Quantum Max Cut on a tree with 13 vertices

On 13 qubits, hᵢⱼ = (1 − SWAPᵢⱼ)/2 projects on a singlet. Bound the top eigenvalue λ of Σ hᵢⱼ over the 12 edges 1–2, 2–3, 3–4, 4–5, 4–6, 4–7, 7–8, 8–9, 8–11, 10–11, 11–12, 12–13.

Bounds are rounded outwards (lower ones down, upper ones up). Percentages come from the printed bounds, and the share of λ that the matching achieves is rounded down.

Any state's score bounds λ from below. A maximum cut, {1,3,5,6,7,9,11,13} | {2,4,8,10,12}, takes every edge, and scores 12/2 as a product state. Singlets on the matching 2–3, 4–7, 8–9, 10–11, 12–13 leave 1/4 on the other edges, and score 5 + 7/4 = 6.75.

From above, a star of d edges has Σh ≤ (d+1)/2, so the positive parts of 2⟨h⟩ − 1 form a fractional matching. Its dual, yᵢ + yⱼ ≥ 1 with y = 1 on {2,4,8,10,12} (0 elsewhere), gives λ ≤ (12 + 5)/2 = 8.5.

Squares of Hermitian operators are nonnegative, and expand by h² = h and {hᵢⱼ, hᵢₖ} = (hᵢⱼ + hᵢₖ − hⱼₖ)/2.
  (3 − 2(h₁,₂ + h₂,₃))² = 9 − 6(h₁,₂ + h₂,₃) − 2h₁,₃, weight 125
  (5 − 2(h₃,₄ + h₄,₅ + h₄,₆ + h₄,₇))² = 25 − 10(h₃,₄ + h₄,₅ + h₄,₆ + h₄,₇) − 2(h₃,₅ + h₃,₆ + h₃,₇ + h₅,₆ + h₅,₇ + h₆,₇), weight 75
  (8 − 5(h₇,₈ + h₈,₉) − 2h₈,₁₁)² = 64 − 37.5(h₇,₈ + h₈,₉) − 18h₈,₁₁ − 12.5h₇,₉ − 5(h₇,₁₁ + h₉,₁₁), weight 20
  (9 − 3(h₈,₁₁ + h₁₁,₁₂) − 7h₁₀,₁₁)² = 81 − 30(h₈,₁₁ + h₁₁,₁₂) − 56h₁₀,₁₁ − 10.5(h₈,₁₀ + h₁₀,₁₂) − 4.5h₈,₁₂, weight 13
  (9 − 3h₁₁,₁₂ − 8h₁₂,₁₃)² = 81 − 33h₁₁,₁₂ − 68h₁₂,₁₃ − 12h₁₁,₁₃, weight 11
The weighted sum is ≥ 0, with constant 125×9 + 75×25 + 20×64 + 13×81 + 11×81 = 6224. Dropping non-edges, each coefficient of −h should reach 750:
  1–2: 125×6 = 750
  2–3: 125×6 = 750
  3–4: 75×10 = 750
  4–5, 4–6: 75×10 = 750
  4–7: 75×10 = 750
  7–8: 20×37.5 = 750
  8–9: 20×37.5 = 750
  8–11: 20×18 + 13×30 = 750
  10–11: 13×56 = 728, short by 22
  11–12: 13×30 + 11×33 = 753
  12–13: 11×68 = 748, short by 2
Since h ≤ 1, λ ≤ (6224 + 24)/750 < 8.3307.

Diagonalization certifies 8.0973 ≤ λ ≤ 8.0974. Measured from the lower end, the stars are 5.0% off and these squares 2.9%. At level k of a hierarchy, a semidefinite program finds the best sum of squares of degree-k polynomials in Paulis or swaps:
  Pauli level 1 (67 moments): λ ≤ 12.0001, 48% off
  swap level 1 (1662 moments, 1 s): λ ≤ 8.1303, 0.41% off
  Pauli level 2 (1662 moments, 2 s): λ ≤ 8.1126, 0.19% off

Uncertified ⟨h⟩ at swap level 1 (in brackets, the top eigenstate), for one edge of each symmetry class: 0.81 (0.83) on 1–2, 0.66 (0.65) on 2–3, 0.57 (0.56) on 3–4, 0.64 (0.65) on 4–5, 0.59 (0.57) on 4–7, 0.65 (0.63) on 7–8, 0.77 (0.79) on 8–9, 0.48 (0.47) on 8–11, 0.88 (0.88) on 10–11, 0.49 (0.49) on 11–12, 0.93 (0.94) on 12–13.

By the printed squares alone, the matching achieves 6.75/8.3307 ≥ 81.0% of λ.